Two-mode Rabi model with a Kerr term: second level of a sector

A doublet (σz = ±1, σ₊ = σ₋† = |↑⟩⟨↓|) couples to untruncated oscillators a and b. In units of a's quantum,
H = a†a + 1.5b†b + σz + 0.25a†²a² + 0.1(ab + a†b†)(σ₊ + σ₋).
Enclose the second-lowest eigenvalue E among the states that H connects to |0,1,↓⟩ (no quanta in a, one in b).

Bounds are rounded outwards (lower ones down, upper ones up). Gaps and percentage errors come from the printed numbers.

abσ₊ annihilates |0,1,↓⟩, and a†b†σ₊ and a†b†σ₋ alternately generate |0,1,↓⟩, |1,2,↑⟩, |2,3,↓⟩, |3,4,↑⟩, |4,5,↓⟩, …. In this chain d(n) = ⟨n|H|n⟩ and β(n) = ⟨n−1|H|n⟩², counting sites from 0.
|2j,2j+1,↓⟩: d(2j) = 2j + 1.5(2j+1) − 1 + 0.25(2j)(2j−1) = j² + 4.5j + 0.5, β(2j) = 0.01(2j+1)(2j).
|2j+1,2j+2,↑⟩: d(2j+1) = (2j+1) + 1.5(2j+2) + 1 + 0.25(2j+1)(2j) = j² + 5.5j + 5, β(2j+1) = 0.01(2j+2)(2j+1).
Thus d = 0.5, 5, 6, 11.5, 13.5, 20, 23, 30.5, … and β = 0, 0.02, 0.06, 0.12, 0.2, 0.3, 0.42, 0.56, ….

For any weight q > 0, a link can lower the energy by at most qψ(n)² + (β/q)ψ(n−1)², by a completed square. So H ≥ diag R, with R(n) = d(n) − q(n) − β(n+1)/q(n+1) and q(0) = 0. For the tail, q(2j) = 0.32(2j+1) and q(2j+1) = 1.6(2j+2) give, for n ≥ 1,
R(2j) = j² + 4.5j + 0.5 − 0.32(2j+1) − 0.00625(2j+1) = j² + 3.8475j + 0.17375,
R(2j+1) = j² + 5.5j + 5 − 1.6(2j+2) − 0.03125(2j+2) = j² + 2.2375j + 1.7375.
Beyond site 4, R(n) ≥ R(5) = 10.2125 ≥ x = 4.946, so there the pivots of H − x, eliminated inwards by p(n) = d(n) − x − β(n+1)/p(n+1), are at least q(n). From q(5) = 9.6, rounding down:
p(4): 8.554 − 0.3/9.6 → 8.522
p(3): 6.554 − 0.2/8.522 → 6.53
p(2): 1.054 − 0.12/6.53 → 1.035
p(1): 0.054 − 0.06/1.035 → −0.004
p(0): −4.446 + 0.02/0.004 → 0.554
With one negative pivot, Sylvester's law of inertia allows at most one level below x, so E ≥ 4.946.

Cutting the chain after site 4 can only raise each level (Ritz). At x = 4.948, rounding up:
p(4): 8.552 → 8.552
p(3): 6.552 − 0.2/8.552 → 6.529
p(2): 1.052 − 0.12/6.529 → 1.034
p(1): 0.052 − 0.06/1.034 → −0.006
p(0): −4.448 + 0.02/0.006 → −1.114
Two are negative, so E < 4.948.

Likewise, with more digits and enough sites to converge, for levels 1 to 3:
level | uncoupled | lower | upper
1 | 0.5 | 0.4955 | 0.4956
2 | 5 | 4.9465 | 4.9466
3 | 6 | 6.0360 | 6.0361
Levels 2 and 3 stay at least 1.08 apart.

Levels 1 to 3 have the mean spacing D ≈ 2.77. Each row is a separate certificate, whose pivots keep more digits than the worked ones.
last site kept | lower (pivots) | upper (chain cut there) | gap/D | time
1 | 4.942 | 5.005 | 0.023 | 3 ms
2 | 4.94651 | 4.94750 | 3.6e-4 | 4 ms
3 | 4.946516 | 4.946536 | 7.2e-6 | 4 ms
4 | 4.946531985 | 4.946531999 | 5.1e-9 | 4 ms

The uncertified eigenvector's largest weights are 94.6% on |1,2,↑⟩ and 5.3% on |2,3,↓⟩, with ⟨a†a⟩ ≈ 1.05, ⟨b†b⟩ ≈ 2.05 and ⟨σz⟩ ≈ 0.892. Second-order perturbation theory about site 1 gives 5 + 0.02/4.5 − 0.06/1 ≈ 4.944444, which is too low by 0.075% of D.